Seven neutrons in the 0k17/2 shell with an attraction in J = 14 pairs alone: bounds on the lowest I = 1/2 level

Seven neutrons occupy one j = 17/2 orbit, a finite basis of 18 states. In MeV,
H = −n₁₄,
where n_J counts the pairs of angular momentum J = 0, 2, …, 16. The lowest level thus has as many J = 14 pairs as its quantum numbers permit. Bound E, the lowest of the eight levels with total spin I = 1/2.

Bounds are rounded outwards (lower ones down, upper ones up), and the certificate's collected terms down. Gaps and percentages come from the printed numbers.

⟨H⟩ depends only on the mean n_J ≥ 0, so minimizing it under any conditions that every state obeys bounds E from below. There are 7·6/2 = 21 pairs, so E ≥ 21·(−1) = −21. Written as a sum over pairs, I² fixes X = 6 n₂ + 20 n₄ + 42 n₆ + 72 n₈ + 110 n₁₀ + 156 n₁₂ + 210 n₁₄ + 272 n₁₆ at I(I + 1) + 7·5·j(j + 1) = 3/4 + 11305/4 = 2827. These sum rules give −13.47, at n₀ ≈ 7.54 and n₁₄ ≈ 13.46.

The square of the rank-k multipole operator (k = 2, …, 17) can't be negative. Recoupled into pairs, it is G_k = 7 + 2 Σ R_k(J) n_J ≥ 0, with R_k(J) = −18{17/2 17/2 J; 17/2 17/2 k} (a 6j symbol). With v particles unpaired (the seniority), the quasi-spin Casimir gives n₀ = (7 − v)(13 − v)/36. The levels divide into 3 with v = 5 and 5 with v = 7, so n₀ ≤ 4/9.

Of these 17 inequalities the minimum violates eight. Each step imposes the violated one that raises the bound most. Only the closest runners-up are named, and bounds come from the unrounded minima.
1. G₃ = 7 − (9044 n₀ + 7091 n₂ + 3241 n₄ − 994 n₆ − 3766 n₈ − 3595 n₁₀ − 329 n₁₂ + 3640 n₁₄ + 1904 n₁₆)/4522 is −18.9 there. Imposing G₃ ≥ 0 gives E ≥ −11.53, at n₆ = 55/6, n₈ ≈ 0.3116 and n₁₄ = 265/23. In its place, G₁₇ (which was −8.1) would give −12.83, G₉ (which was −18) would give −13.26 and n₀ ≤ 4/9 would give −13.26.
2. G₉ = 7 − (222870 n₀ − 47265 n₂ − 38985 n₄ + 72885 n₆ − 66921 n₈ + 48371 n₁₀ − 43813 n₁₂ + 78416 n₁₄ + 11084 n₁₆)/111435 is −6.92 there. Imposing G₉ ≥ 0 gives E ≥ −11.25, at n₄ ≈ 2.56, n₆ ≈ 3.43, n₈ ≈ 3.76 and n₁₄ ≈ 11.24. In its place, G₁₂ (which was −0.023) would give −11.53.
3. G₈ = 7 + (74290 n₀ − 3335 n₂ − 26795 n₄ + 23035 n₆ − 2291 n₈ − 14603 n₁₀ + 21553 n₁₂ − 23888 n₁₄ − 8636 n₁₆)/37145 is −0.18 there. Imposing G₈ ≥ 0 gives E ≥ −11.24, at n₂ ≈ 0.150, n₄ ≈ 2.33, n₆ ≈ 3.47, n₈ ≈ 3.82 and n₁₄ ≈ 11.23.
Now all 17 hold. For a certificate, subtract the conditions with rounded multipliers, collect terms, and give all 21 pairs the lowest coefficient:
H ≥ H − 0.125 G₃ − 0.0818 G₉ − 0.0525 G₈ + 0.00477 (X − 2827)
≥ −15.2999 + 0.3086 n₀ + 0.1946 n₂ + 0.1942 n₄ + 0.1938 n₆ + 0.1934 n₈ + 0.4814 n₁₀ + 0.6724 n₁₂ + 0.1936 n₁₄ + 1.3704 n₁₆
≥ −15.2999 + 21·0.1934 ≥ −11.24.
Leaving out one group at a time, the linear program falls to −12.66 without the odd-rank G_k and to −11.25 without the even-rank G_k, and can spare seniority.

Trial states in this sector bound E from above. One of greatest G₂, with n_J ≈ 0.08, 1.58, 1.91, 2.69, 2.59, 2.62, 1.85, 2.99, 4.69, gives E ≤ −2.98. The best I = 1/2 vector in 1,117 determinants (0.3 s), with n_J ≈ 0.05, 0.66, 1.88, 2.42, 2.87, 1.84, 3.55, 6.15, 1.58, gives E ≤ −6.14. The best vector's excess of 5.10 MeV over −11.24 comes from the certificate's terms (multiplier times value in the unrounded state), led by 1.177·1.58 for n₁₆ (36%), 0.479·3.55 for n₁₂ (33%), 0.288·1.84 for n₁₀ (10%), 0.125·3.54 for G₃ (9%) and 0.0818·4.10 for G₉ (7%).

For O of the form a†a†a† (T1) or a†a†a (T2), the three-body terms of O†O + OO† ≥ 0 cancel, which leaves 46 matrix conditions on the n_J, of size ≤ 9. Step 3 violates 24, above all T2 at rank 3/2. That one implies 172 n₀ + 4 n₂ − 29 n₄ + 69 n₆ + 22 n₈ + 28 n₁₀ + 67 n₁₂ − 45 n₁₄ − 8 n₁₆ ≥ 0, where step 3 has −249, and this cut alone gives −10.56. With all 46, a minimum (uncertified) has n_J ≈ 0.00, 0.24, 1.46, 3.51, 3.12, 0.95, 2.63, 9.10, 0.00.
conditions | E ≥ | gap | time
sum rules | −13.47 | 339% | <1 ms
linear program | −11.24 | 236% | 3 ms
+ T1 | −10.61 | 207% | 40 ms
+ T2 | −9.10 | 137% | 0.1 s
Gaps to the upper bound are shares of the 2.16 MeV of binding below −3.98, the mean energy of all states. So −9.10 ≤ E ≤ −6.14 MeV, with the lower bound from the T2 row, whose own certificate isn't printed.

Nearby spins have these numbers of levels, two lower bounds and upper bound.
I | levels | linear program | + T1, T2 | E ≤
1/2 | 8 | −11.24 | −9.10 | −6.14
3/2 | 16 | −11.25 | −9.12 | −6.11
5/2 | 24 | −11.28 | −9.11 | −6.95
7/2 | 31 | −11.31 | −9.10 | −7.47
9/2 | 38 | −11.35 | −9.09 | −6.99
11/2 | 43 | −11.40 | −9.07 | −6.67
13/2 | 49 | −11.47 | −9.06 | −7.37
15/2 | 52 | −11.54 | −9.04 | −7.35
A further trial vector, of unrestricted spin, puts the ground state at or below −7.57. Run on all 38 possible spins, listed or not, the linear program excludes none. Adding T1 and T2 leaves I ≤ 57/2, the least bound among the rest being −7.46 at I = 59/2.